Bounds on the charge dispersion of a superconducting island with Josephson energy −10 cos φ − 2.4 cos 2φ

A superconducting island has H = 4(n − g)² + V in units of its charging energy e²/2C, with V = −10 cos φ − 2.4 cos 2φ. The phase φ has period 2π, and n = −i d/dφ counts Cooper pairs, with no cut-off. The offset charge is g. V has a local minimum of −12.4 at φ = 0; a local maximum of 7.60 at φ = π. Bound the charge dispersion, Δ, which is the ground energy at g = ½ minus that at g = 0.

Bounds, including derived ones, are rounded outwards (lower ones down, upper ones up). Percentages and the relative width of Δ's interval come from the printed numbers.

Gauging g away makes ψ periodic at g = 0 and antiperiodic at g = ½. Let E₀ be the lowest periodic level, and E₊ and E₋ the lowest even and odd antiperiodic ones, so that Δ = min(E₊, E₋) − E₀. In z = cos φ, V = −4.8z² − 10z + 2.4. Each of these states has the sign of a known function G, so μₜ = ∫zᵗ Gψ dφ are moments of a positive measure (Handy and Bessis). Write (H − E)Gh = GR, with primes for d/dz. Then ∫GRψ = 0 for h = zᵗ is their recursion, and their Hankel minors are nonnegative.
For E₀, with G = 1 and μ₀ = 1:
  R = (4z² − 4)h″ + 4zh′ + (−4.8z² − 10z + 2.4 − E)h
  −4.8μₜ₊₂ − 10μₜ₊₁ + [0.8(5t² + 3) − E]μₜ − 4t(t − 1)μₜ₋₂ = 0
  μ₂ = (12 − 5E − 50μ₁)/24
  μ₃ = (−300 + 125E + 1634μ₁ − 60Eμ₁)/288
  μ₄ = (8364 − 6245E + 150E² − 68450μ₁ + 3000Eμ₁)/3456
  μ₂ − μ₁² = (12 − 5E − 50μ₁ − 24μ₁²)/24 ≥ 0
For E₊, with G = cos(φ/2) and μ₀ = 1:
  R = (4z² − 4)h″ + (8z − 4)h′ + (−4.8z² − 10z + 3.4 − E)h
  −4.8μₜ₊₂ − 10μₜ₊₁ + [0.2(20t² + 20t + 17) − E]μₜ − 4tμₜ₋₁ − 4t(t − 1)μₜ₋₂ = 0
  μ₂ = (17 − 5E − 50μ₁)/24
  μ₃ = (−665 + 125E + 1934μ₁ − 60Eμ₁)/288
  μ₄ = (24839 − 7745E + 150E² − 95210μ₁ + 3000Eμ₁)/3456
  μ₂ − μ₁² = (17 − 5E − 50μ₁ − 24μ₁²)/24 ≥ 0
For E₋, with G = sin(φ/2) and μ₀ = 1:
  R = (4z² − 4)h″ + (8z + 4)h′ + (−4.8z² − 10z + 3.4 − E)h
  −4.8μₜ₊₂ − 10μₜ₊₁ + [0.2(20t² + 20t + 17) − E]μₜ + 4tμₜ₋₁ − 4t(t − 1)μₜ₋₂ = 0
  μ₂ = (17 − 5E − 50μ₁)/24
  μ₃ = (−185 + 125E + 1934μ₁ − 60Eμ₁)/288
  μ₄ = (12839 − 7745E + 150E² − 83690μ₁ + 3000Eμ₁)/3456
  μ₂ − μ₁² = (17 − 5E − 50μ₁ − 24μ₁²)/24 ≥ 0

An h with R > 0 contradicts this, and so excludes E. For G = 1 and E = −6.795,
  h = z⁶ + 5z⁵ + 19z⁴ + 61z³ + 141z² + 204z + 122.7
  h′ = 6z⁵ + 25z⁴ + 76z³ + 183z² + 282z + 204
  h″ = 30z⁴ + 100z³ + 228z² + 366z + 282
  R = −4.8z⁸ − 34z⁷ + 11.995z⁶ + 63.175z⁵ − 16.095z⁴ − 32.305z³ + 11.535z² + 0.78z + 0.2265
R is positive for −1 < z < 1, with minimum 0.21 at z ≈ −0.0301. As h > 0 too, the local energy E + R/h exceeds E, and E₀ > −6.795 (Barta).
For G = 1 and E = −6.789,
  h = −z⁶ − 5z⁵ − 19z⁴ − 61z³ − 141z² − 204.3z − 122.4
  h′ = −6z⁵ − 25z⁴ − 76z³ − 183z² − 282z − 204.3
  h″ = −30z⁴ − 100z³ − 228z² − 366z − 282
  R = 4.8z⁸ + 34z⁷ − 11.989z⁶ − 63.145z⁵ + 16.209z⁴ + 34.111z³ − 9.129z² − 6.5127z + 3.2664
R is positive for −1 < z < 1, with minimum 0.16 at z ≈ 0.882. Here h < 0, so the local energy E + R/h is below E, and E₀ < −6.789.
For G = cos(φ/2) and E = −6.79,
  h = z⁶ + 50z⁵ + 180z⁴ + 600z³ + 1630z² + 2843z + 2400
  h′ = 6z⁵ + 250z⁴ + 720z³ + 1800z² + 3260z + 2843
  h″ = 30z⁴ + 1000z³ + 2160z² + 3600z + 3260
  R = −4.8z⁸ − 250z⁷ − 1185.81z⁶ + 1805.5z⁵ + 1290.2z⁴ − 1912.4z³ − 60.3z² + 274.17z + 44
R is positive for −1 < z < 1. Also h > 0, so E₊ > −6.79.
For G = cos(φ/2) and E = −6.783,
  h = −z⁶ − 100z⁵ − 370z⁴ − 1260z³ − 3370z² − 5900z − 4956
  h′ = −6z⁵ − 500z⁴ − 1480z³ − 3780z² − 6740z − 5900
  h″ = −30z⁴ − 2000z³ − 4440z² − 7560z − 6740
  R = 4.8z⁸ + 490z⁷ + 2597.817z⁶ − 3246.3z⁵ − 2471.71z⁴ + 2629.42z³ + 472.09z² − 519.7z + 93.052
R is positive for −1 < z < 1, with minimum 2.4 at z ≈ 0.912. Here h < 0, so the local energy E + R/h is below E, and E₊ < −6.783.
Together these prove only E₊ − E₀ < 0.012. The table has the best bounds found as more moments are used, each with an exactly checked h. Diagonalization guides the search for E.

moments up to | E₀ | E₊ | E₋ | Δ | seconds
z⁴ | [−8.0, −4.5] | [−7.5, −5.5] | [−0.4, 4.6] | ≤ 2.5 | 0.06
z⁶ | [−6.86, −6.73] | [−6.806, −6.759] | [2.54, 2.75] | ≤ 0.101 | 0.07
z⁸ | [−6.7931, −6.7913] | [−6.78676, −6.78623] | [2.6607, 2.6634] | [0.00454, 0.00687] | 0.09
z¹⁰ | [−6.792234, −6.792220] | [−6.7865317, −6.7865283] | [2.662232, 2.662250] | [0.0056883, 0.0057057] | 0.1
z¹² | [−6.79222725, −6.79222718] | [−6.78653017, −6.78653015] | [2.66224198, 2.66224207] | [0.00569701, 0.00569710] | 0.2

The last interval for Δ has a width of 1.6×10⁻⁵ times its midpoint. At g = ½ the ground state is even about φ = 0 in this gauge, and the first excitation energy lies in [9.44877213, 9.44877224].

The same method gives Δ as the capacitance is scaled, with V and the unit of energy kept. The semiclassical estimate is 2ω exp(−S)/√(eπ), where ω is a well's harmonic quantum and S the action under the barrier at ω/2 above the minimum.

factor | Δ | ω | S | estimate | against the nearer bound
0.5 | [0.119103, 0.119197] | 17.71 | 4.079 | 0.205 | 72% above
1 | [0.00569701, 0.00569710] | 12.52 | 6.950 | 0.00821 | 44% above
2 | [0.00007522575, 0.00007522602] | 8.854 | 11.044 | 9.68×10⁻⁵ | 29% above
3 | [0.00000272787, 0.00000272823] | 7.230 | 14.206 | 3.35×10⁻⁶ | 23% above